Ground-state bootstrap of coupled anharmonic modes

On the whole of ℝ², with ħ = 1, H = ½(p_x² + p_y²) + V and
  V = 2x² + 0.5y² + y⁴ + 0.5x²y² + 0.25xy.
Bound the ground energy E₀ on both sides.

Bounds, including derived ones, are rounded outwards (lower ones down, upper ones up). Widths, growth factors and percentages come from the printed numbers, and keep two significant digits.

The ground state is invariant under (x, y) → (−x, −y). The partial derivatives of V are
  V_x = xy² + 4x + 0.25y
  V_y = x²y + 4y³ + 0.25x + y
Stationarity, ⟨[H, O]⟩ = 0, gives
  O = xp_x: ⟨p_x²⟩ = ⟨x²y²⟩ + 4⟨x²⟩ + 0.25⟨xy⟩
  O = yp_y: ⟨p_y²⟩ = ⟨x²y²⟩ + 4⟨y⁴⟩ + 0.25⟨xy⟩ + ⟨y²⟩
  O = xp_y − yp_x: ⟨x³y⟩ + 3⟨xy³⟩ + 0.25⟨x²⟩ − 3⟨xy⟩ − 0.25⟨y²⟩ = 0
So E₀ = ⟨ε⟩, with ε = 1.5x²y² + 3y⁴ + 4x² + 0.5xy + y².

Every state has ⟨O†O⟩ ≥ 0, and the ground state also has ⟨O†[H, O]⟩ ≥ 0, as O cannot lower its energy. For O = ∂_x + W, with a polynomial W, these are ⟨P⟩ ≥ 0 and ⟨N⟩ ≥ 0, where
  P = xV_x + W² − W_x, N = ½V_xx − 2WV_x + 0.5|∇W|², and likewise in the other variables.

From below:
  O = ∂_x + 2x + 0.1y: P₁ = x²y² + 8x² + 0.65xy + 0.01y² − 2
  O = ∂_y + 0.1x + 1.5y: P₂ = x²y² + 4y⁴ + 0.01x² + 0.55xy + 3.25y² − 1.5
  ε − 0.499P₁ − 0.5P₂ = 0.501x²y² + y⁴ + 0.003x² − 0.09935xy − 0.62999y² + 1.748
This equals 1.64 + 0.003x² + vᵀGv, where the positive pivots of G's Gaussian elimination show that it is a sum of squares:
  v = (y², xy, 1), G = [1, 0, −0.314995; 0, 0.501, −0.049675; −0.314995, −0.049675, 0.108], pivots ≈ 1.0, 0.50, 0.0039
Hence E₀ ≥ 1.64.

From above:
  O = ∂_x + 2.1x: N₃ = −4.2x²y² − 16.8x² − 1.05xy + 0.5y² + 4.205
  O = ∂_y + 2.6y: N₄ = −5.2x²y² − 20.8y⁴ + 0.5x² − 1.3xy + 0.8y² + 3.88
  −ε − 0.25N₃ − 0.21N₄ = 0.642x²y² + 1.368y⁴ + 0.095x² + 0.0355xy − 1.293y² − 1.86605
This equals −2.18 + 0.095x² + vᵀGv:
  v = (y², xy, 1), G = [1.368, 0, −0.6465; 0, 0.642, 0.01775; −0.6465, 0.01775, 0.31395], pivots ≈ 1.4, 0.64, 0.0079
Hence E₀ ≤ 2.18.

Give weight 1 to x and y and weight 2 to each momentum. Both conditions, for all O up to a total weight, and stationarity, for products of two such O, form a semidefinite program in the moments. Its least and greatest ⟨H⟩ bound E₀, and its duals are checked exactly. The width between the bounds is relative to the zero-point energy, E₀ − min V ≈ 1.83.

constraints | free moments | lower | upper | width | seconds
⟨V⟩ with position moments only | 8 | −0.0001 | none | — | 0.04
weight 2, without ⟨O†[H, O]⟩ ≥ 0 | 7 | 1.65 | none | — | 0.05
weight 2 (8 operators) | 7 | 1.65 | 2.15 | 0.27 | 0.07
weight 3 (16 operators) | 15 | 1.83280 | 1.847 | 0.0078 | 0.09
weight 4 (30 operators) | 24 | 1.8337673 | 1.833826 | 3.2×10⁻⁵ | 0.2
weight 5 (50 operators) | 39 | 1.83376934 | 1.83376939 | 2.7×10⁻⁸ | 0.9

Trial states give E₀ ≤ 1.8351 (Hartree product) and E₀ ≤ 1.83376935 (44 oscillator states a variable). The bootstrap's upper bound passes the first at weight 4.

With constraints left out at weight 4, each bound's distance from the opposite end of the best interval, [1.83376934, 1.83376935], grows by the factor in brackets:

restriction | lower | upper
momenta appear in no product | 1.8307 (×1500) | 2.08 (×4300)
⟨O†O⟩ only without momenta | 1.752 (×40000) | 1.851 (×300)
⟨O†[H, O]⟩ ≥ 0 only to weight 3, stationarity kept | 1.83280 (×470) | 1.847 (×230)
⟨O†O⟩ only to weight 3 | 1.83312 (×320) | 1.8369 (×55)
no O of weight 4 acts on x | 1.833751 (×9.0) | 1.8353 (×27)

The same constraints bound other means. The further columns are uncertified.

mean of | certified at weight 4 | a loose optimum at weight 2, without ⟨O†[H, O]⟩ ≥ 0 | Hartree product state
x² | [0.24301, 0.24302] | 0.25 | 0.24
y² | [0.25127, 0.25136] | 0.33 | 0.25
xy | [−0.007198, −0.007192] | −0.011 | 0 within 10⁻⁴
x⁴ | [0.17724, 0.17725] | not fixed | 0.18
p_x² | [1.02995, 1.02998] | 1.00 | 1.03

The covariance of x and y is in [−0.007198, −0.007192], so they are anticorrelated. The variance of y is at least 0.251, so the dipole sum rule makes its polarizability at least 4 × 0.251² ≥ 0.252. A Gaussian with variances 0.24 and 0.24 gives E₀ ≤ 1.84327, above the best upper bound by 0.52% of the zero-point energy.